Proving the ground-state spin of a seven-site cluster with 11 bonds as a hopping varies

The seven sites have one orbital each, and the 11 bonds are 1–2–…–7, 1–3, 1–4, 1–7, 2–4 and 2–7. The Hamiltonian is H = −t Σ hᵢⱼ + U Σ nᵢ↑nᵢ↓, where hᵢⱼ = Σσ (c†ᵢσ cⱼσ + h.c.) hops along a bond. Here t = 1 and U = 4, so energies are in units of t.

Let H(λ) be this Hamiltonian with the hopping on 5–6 multiplied by λ. E(S) is the finite model's lowest energy with four electrons and total spin S. Which spin is lowest at each point of 0.8 ≤ λ ≤ 1.6?

Lower bounds are rounded down, intervals where the spin is proved are rounded inwards, and those that contain a crossing outwards. Percentages come from the printed intervals.

Values on a grid prove nothing in between, but each E is a minimum of functions linear in λ, and so is concave. It therefore lies above the chord through any two lower bounds, between their points, and below the straight line ⟨H(λ)⟩ of any one trial state, whose slope is that state's hopping energy on the scaled bonds per unit λ. The lower bounds below come from verified Cholesky factorizations (the numbers of multiplets are 196 for S = 0 and 210 for S = 1; 0.1 s in all), and the lines from the lowest state at each point, rounded upwards.

λ | E(0) ≥ | line above E(0) | E(1) ≥ | line above E(1) | other spins ≥
0.8 | −7.5773 | −6.7794 − 0.9973λ | −7.6915 | −7.2012 − 0.6127λ | −4.4945
1.065 | −7.8646 | −6.6323 − 1.157λ | −7.8645 | −7.1289 − 0.6906λ | −4.6189
1.1 | −7.9054 | −6.6139 − 1.174λ | −7.8889 | −7.1189 − 0.6998λ | −4.6375
1.6 | −8.5492 | −6.3153 − 1.3961λ | −8.2678 | −6.972 − 0.8098λ | −4.9508

The lines above E(0) from λ = 1.1 and 1.6 meet at λ ≈ 1.34444, at a height of −8.1923. The nearest rival chord, under E(1), is at −8.0741 there and clears both ends too, so S = 0 on that whole interval. Between λ = 0.8 and 1.065, the chord under E(0) minus the line −7.2012 − 0.6127λ above E(1) goes from 0.11406 to −0.0108745, which gives S = 1 from 0.8 up to 1.041. The points were chosen one at a time, each near the middle of a long stretch that was still open. Using every interval's chords and the lines from its two ends, they decide this much:

point added | proved | share of the range left open
0.8 and 1.6 | S = 1 on (0.8, 0.989); S = 0 on (1.184, 1.6) | 24%
1.1 | S = 1 on (0.8, 1.057); S = 0 on (1.069, 1.6) | 1.5%
1.065 | S = 1 on (0.8, 1.0644); S = 0 on (1.065, 1.6) | 0.075%

The triplet and the singlet cross somewhere in 1.0644 ≤ λ ≤ 1.0650. At λ = 1.065 their lines' slopes are −0.6906 and −1.157, so raising λ favours the singlet.